Heat-bath dynamics of the Lifson–Roig helix–coil model

Each residue of an infinite chain is coil (c) or helical (h). A configuration's weight has a factor 3 for each h between two h's and 1/10 for each h that is next to a c. At rate 1 each site is redrawn given all the others. Bound the generator's gap Δ in equilibrium.

All bounds are rounded outwards (lower ones down, upper ones up), and net rates are rounded down. The percentage width comes from the printed bounds, as does the percentage after “at least”, which is rounded down.

Minus the generator is H = Σhᵢ, with projectors hᵢ = 1 − (conditional average over site i). In each context, with a dot for that site, the odds of c:h are
10:1 in cc·cc cc·ch cc·hc ch·cc ch·ch hc·cc hc·ch hc·hc
1:3 in cc·hh ch·hc hc·hh hh·cc hh·ch
1:90 in ch·hh hh·hc
1:2700 in hh·hh

Path coupling gives Δ ≥ κ if a one-site difference between two copies always heals faster, by κ, than it spreads. It spreads to a neighbour at the difference of that neighbour's two flip rates. The worst contexts, one for each net rate:
context | healing rate | spreading rates at offsets −2,−1,1,2 | net
cchh·hchh | 1 | 29/44, 899/1001, 29/44, 2610/245791 | −1.23
cchh·hchc | 1 | 29/44, 899/1001, 29/44, 87/364 | −1.46
ccch·hccc | 1 | 29/44, 29/44, 29/44, 29/44 | −18/11
ccch·hhcc | 1 | 29/44, 29/44, 899/1001, 29/44 | −1.88
cchh·hhcc | 1 | 29/44, 899/1001, 899/1001, 29/44 | −2.12
So it fails.

On 2 free sites (in parentheses) between fixed ones, the nonzero blocks of H are
cc(cc,ch,hc,hh)cc (and 3 more with this spectrum): [[2,−1,−1,0], [−10,11,0,−1], [−10,0,11,−1], [0,−10,−10,20]]/11, eigenvalues 0, 1 (×2), 2
cc(cc,ch,hc,hh)hc (and 3 more with this spectrum): [[8,−4,−4,0], [−40,73,0,−33], [−40,0,73,−33], [0,−11,−11,22]]/44, eigenvalues 0, 15/44, 73/44, 2
cc(cc,ch,hc,hh)hh (and 3 more with this spectrum): [[3367,−3003,−364,0], [−1001,4004,0,−3003], [−3640,0,7600,−3960], [0,−1001,−44,1045]]/4004, characteristic polynomial x(x − 2)(16016x² − 32032x + 13493), eigenvalues 0, 0.603, 1.40, 2
ch(cc,ch,hc,hh)hc: [[182,−91,−91,0], [−910,1900,0,−990], [−910,0,1900,−990], [0,−11,−11,22]]/1001, eigenvalues 0, 0.102, 1.90, 2
ch(cc,ch,hc,hh)hh (and 1 more with this spectrum): eigenvalues 0, 0.527, 1.47, 2
hh(cc,ch,hc,hh)hh: [[16206,−8103,−8103,0], [−2701,13501,0,−10800], [−2701,0,13501,−10800], [0,−4,−4,8]]/10804, eigenvalues 0, 0.750, 1.25, 2

On 3 free sites, the slowest blocks of H are
cc(ccc,cch,chc,chh,hcc,hch,hhc,hhh)hc (and 3 more with this spectrum): [[1092,−364,−364,0,−364,0,0,0], [−3640,7007,0,−3003,0,−364,0,0], [−3640,0,7007,−3003,0,0,−364,0], [0,−1001,−1001,5005,0,0,0,−3003], [−3640,0,0,0,4368,−364,−364,0], [0,−3640,0,0,−3640,11240,0,−3960], [0,0,−3640,0,−3640,0,11240,−3960], [0,0,0,−1001,0,−44,−44,1089]]/4004, eigenvalues 0, 0.134, 1.02, 1.13, 1.68, …
cc(ccc,cch,chc,chh,hcc,hch,hhc,hhh)hh (and 3 more with this spectrum): eigenvalues 0, 0.423, 1.02, 1.51, 1.57, …
ch(ccc,cch,chc,chh,hcc,hch,hhc,hhh)hc: eigenvalues 0, 0.107, 1.07, 1.17, 1.82, …
ch(ccc,cch,chc,chh,hcc,hch,hhc,hhh)hh (and 1 more with this spectrum): eigenvalues 0, 0.382, 1.03, 1.26, 1.63, …

The transfer matrix on cc, ch, hc, hh is [[10,10,0,0], [0,0,1,1], [10,10,0,0], [0,0,1,30]]/10. From x(100x³ − 400x² + 290x + 29) = 0 its top eigenvalue is 3.002, with left vector (1, 1, 2.002, 59.08) and right (1, 2.002, 1, 59.08). Unrounded, these give P(ccc) = 0.0000953, P(cch) = 0.000191, P(chc) = 9.53×10⁻⁶, P(chh) = 0.000563, P(hcc) = 0.000191, P(hch) = 0.000382, P(hhc) = 0.000563, P(hhh) = 0.998, which add up to 1 before rounding.

Upper bounds. A test function Σₓe^(ikx)uₓ gives Δ ≤ f/S, its Dirichlet form over its variance, per site. Below, [w] is 1 where the string w occurs and 0 elsewhere. For u = [c] at k = 0, f sums probability × rate × |change|² over one direction of each move that contributes: c(h→c)c 9.53×10⁻⁶ × 10/11 × 1; c(h→c)hc 3.17×10⁻⁷ × 10/11 × 1; c(h→c)hh 0.000563 × 1/4 × 1; ch(h→c)c 3.17×10⁻⁷ × 10/11 × 1; ch(h→c)hc 3.17×10⁻⁷ × 1/4 × 1; ch(h→c)hh 0.000562 × 1/91 × 1; hh(h→c)c 0.000563 × 1/4 × 1; hh(h→c)hc 0.000562 × 1/91 × 1; hh(h→c)hh 0.997 × 1/2701 × 1. S is the Fourier sum of the covariances at all distances, and both come from unrounded values. The best few distinct bounds from each length of string, with k the best multiple of π/2 or π/3 for each u:
u | mean | covariance at distance 0, 1, … | k | S | f | Δ ≤
[c] | 0.000859 | 0.000858, 0.000285, 0.000104 | 0 | 0.00175 | 0.000672 | 0.384
[cc] | 0.000286 | 0.000286, 0.0000952, 0.0000317 | 0 | 0.0005759 | 0.0003166 | 0.550
[hh] | 0.999 | 0.00143, 0.000866, 0.000303 | 0 | 0.004114 | 0.001808 | 0.440
[ccc] | 0.0000953 | 0.0000953, 0.0000317, 0.0000106 | 0 | 0.000191 | 0.000122 | 0.639
[hhh] | 0.998 | 0.00199, 0.00143, 0.000865 | 0 | 0.007527 | 0.003653 | 0.486
[hhhh] | 0.997 | 0.00255, 0.00199, 0.00143, 0.000864 | 0 | 0.01206 | 0.006233 | 0.517
Optimizing u on 3, 4, 5, 7, 9 sites (4, 8, 16, 64, 256 parameters, 0.4 s) gives Δ ≤ 0.362, 0.347, 0.338, 0.327, 0.321 at k = 0.

Lower bounds. Let εₘ be the least nonzero level of m consecutive terms with the worst fixed boundary. Terms more than 2 apart commute, so their products are ≥ 0, and ‖h‖ ≤ 1. Squaring the block and adding its translates, as Knabe did, then gives Δ ≥ (mεₘ − 2²)/(m − 2), which no length below makes positive. More flexibly, a semidefinite program makes Σᵢⱼhᵢhⱼ/(m − |i − j|) − γΣhᵢ/m + Y⊗1 − 1⊗Y ≥ 0 on the block, where Y acts on the excited states of m − 1 terms, within each class of strings that they connect. Over all translates Y cancels and only distant products are missing, so H² ≥ γH and Δ ≥ γ.
m | largest matrix | εₘ ≥ | that boundary | unknowns in Y | γ | seconds
3 | 8 | 0.1068 | ch…hc | 96 | fails (≈ −0.12) | 0.02
4 | 16 | 0.0843 | cc…hc | 448 | fails (≈ −0.076) | 0.07
5 | 32 | 0.0706 | cc…hc | 1920 | 0.0000444 | 2
6 | 64 | 0.0480 | cc…cc | 7936 | 0.0390 | 61
7 | 128 | 0.0383 | cc…cc | – | not run | 0.08
8 | 256 | 0.0372 | cc…cc | – | not run | 0.4

What mattered at m = 5. Each version of that inequality is limited by a worst block state (uncertified), whose products at distance 0, 1, … add up to about the best γ, in units of its energy. With Y = 0 it has 10, 26, 28, 26, 10% of its energy on successive terms (averaged over degenerate states), whereas Y forces equal shares.
version | % of its energy in the leading contexts | products by distance | γ
Y = 0 | cc·hh: 20, hh·cc: 20, ch·hc: 16, cc·hc: 8, the rest: 36 | 1.000, −0.706, −0.595, 0.016, 0.012 | none
no products beyond distance 2 | cc·hh: 22, hh·cc: 22, ch·hc: 16, cc·hc: 7, the rest: 33 | 1.000, −0.691, −0.430 | none
full | cc·hh: 24, hh·cc: 24, ch·hc: 13, cc·hc: 6, the rest: 33 | 1.0000, −0.7079, −0.3740, 0.0385, 0.0435 | 0.0000444

So 0.0390 ≤ Δ ≤ 0.321, a width of 88% of the upper bound. The level ε₈ ≤ 0.0373, with 3, 9, 16, 22, 22, 16, 9, 3% of its energy on successive terms (averaged over its degenerate states), lies at least 4.3% below Δ: the ends put it inside the bulk gap.